A moment hierarchy for spins 1 on a ring of 6 with a dangling site on each vertex

All 12 sites have spin s = 1. H = Σ J Sᵢ·Sⱼ over 12 bonds:
J = 2 on 1–7, 2–8, 3–9, 4–10, 5–11, 6–12
J = −1 on 1–2, 1–6, 2–3, 3–4, 4–5, 5–6
It has 531,441 states and 12 site symmetries. Enclose its ground-state energy E₀.

Bounds are rounded outwards (lower ones down, upper ones up). Gaps and percentages come from the printed bounds.

Luttinger–Tisza. As a matrix, J + diag(μ) ⪰ 0 for μ = 4 on {1…6} and 2 on {7…12}. Then H + ½Σ μSᵢ² is a sum of squares, and E₀ ≥ −½Σ μ s(s+1) = −½(6×4×2 + 6×2×2) ≥ −36.000. With s² instead, unentangled states have ⟨H⟩ ≥ −18.000.

Or split H into solvable pieces and their symmetry images, and add up the minima. S(A) sums the spins on the sites A:
  −S₁·S₂ ≥ −1×1 = −1; likewise S₁·S₆, S₂·S₃, S₃·S₄, S₄·S₅ and S₅·S₆
  2 S₁·S₇ ≥ −2×1×(1 + 1) = −4; likewise S₂·S₈, S₃·S₉, S₄·S₁₀, S₅·S₁₁ and S₆·S₁₂
So E₀ ≥ −6×1 − 6×4 = −30. Luttinger–Tisza's optimum would make −S₁·S₂ ≈ −2.0, below its minimum.

From above, couple spins of sizes a and b to c (a ⊗ b → c), step by step. In a coupled state Sᵢ acts as gᵢS(A) (projection theorem), with g = 1 at first. Joining A to B adds the energy K times the product S(A)·S(B), where K = Σ J gᵢgⱼ over the bonds between them:
  S₅ with S₁₁, 1 ⊗ 1 → 0: product (0 − 2 − 2)/2 = −2, K = 2, energy −4.
  S₁ with S₇, 1 ⊗ 1 → 0: product (0 − 2 − 2)/2 = −2, K = 2, energy −4.
  S₃ with S₉, 1 ⊗ 1 → 0: product (0 − 2 − 2)/2 = −2, K = 2, energy −4.
  S₆ with S₁₂, 1 ⊗ 1 → 0: product (0 − 2 − 2)/2 = −2, K = 2, energy −4.
  S₂ with S₈, 1 ⊗ 1 → 0: product (0 − 2 − 2)/2 = −2, K = 2, energy −4.
  S₄ with S₁₀, 1 ⊗ 1 → 0: product (0 − 2 − 2)/2 = −2, K = 2, energy −4.
So E₀ ≤ −6×4 = −24, with S = 0.

Matrix-product states of spin 0 keeping 10, 30 and 94 multiplets (0.6 s) certify E₀ ≤ −25.713, −25.715 and −25.715. From below, minimize ⟨H⟩ over moments that obey ⟨O†O⟩ ≥ 0 for O in a growing span of operators, and two commutator conditions that any ground state meets. Quadratics are Sᵢ·Sⱼ, Sᵢ×Sⱼ and the symmetric traceless tensors SᵢᵃSⱼᵇ (also with i = j). Gaps are relative to the best trial energy, −25.715:
  the identity and the 12 spins, which is Luttinger–Tisza with the best μ (10 moments, <0.1 s): E₀ ≥ −36.000, gap 40%
  + quadratics on the 12 bonds (54 moments, <0.1 s): E₀ ≥ −26.139, gap 1.6%
  + quadratics on 30 pairs within distance 2 (131 moments, <0.1 s): E₀ ≥ −25.912, gap 0.77%
  + quadratics on all 66 pairs (232 moments, 0.3 s): E₀ ≥ −25.887, gap 0.67%
  + ⟨[H, Sᵢ·Sⱼ×Sₖ]⟩ = 0 (232 moments, 0.2 s): E₀ ≥ −25.886, gap 0.66%
  + ⟨[O†, [H, O]]⟩ ≥ 0 (232 moments, 0.7 s): E₀ ≥ −25.855, gap 0.54%
  + Sᵢ(Sⱼ·Sₖ) and Sᵢ·Sⱼ×Sₖ on connected sites (457 moments, 0.8 s): E₀ ≥ −25.728, gap 0.051%
So −2.1440 ≤ E₀/12 ≤ −2.1429. Entanglement gains at least −18 + 25.715 = 7.715, and the enclosure's width, 0.013, is 0.17% of that.

The quadratics gain 10.113 in reaching −25.887. That bound falls to −26.157 (3% of the gain lost) without Sᵢ·Sⱼ, falls to −29.050 (31% of the gain lost) without Sᵢ×Sⱼ and barely changes without the tensors.

Uncertified mean ⟨Sᵢ·Sⱼ⟩ in the last relaxation (trial state in brackets), for 60 of the 66 pairs:
  distance 1: 0.536 (0.527) on 6 pairs like 1–2, −1.876 (−1.879) on 6 pairs like 1–7
  distance 2: 0.298 (0.277) on 6 pairs like 1–3, −0.590 (−0.581) on 12 pairs like 1–8
  distance 3: 0.233 (0.212) on 3 pairs like 1–4, −0.303 (−0.282) on 12 pairs like 1–9, 0.535 (0.527) on 6 pairs like 7–8
  distance 4: −0.236 (−0.214) on 6 pairs like 1–10
  distance 5: 0.234 (0.212) on 3 pairs like 7–10
The pieces' gap of 17% arises as the trial state's unrounded correlations give −S₁·S₂ ≈ −0.53 against −1 and 2 S₁·S₇ ≈ −3.76 against −4.

With ⟨H⟩ at most the trial energy, quadratics and commutators certify that in any ground state ⟨Sᵢ·Sⱼ⟩, averaged over the 6 pairs like 1–2, is in [0.475, 0.621], out of [−2, 1]. Likewise S(S+1) ≤ 0.8, so the total spin is 0. As no loop is frustrated, Lieb–Mattis agrees.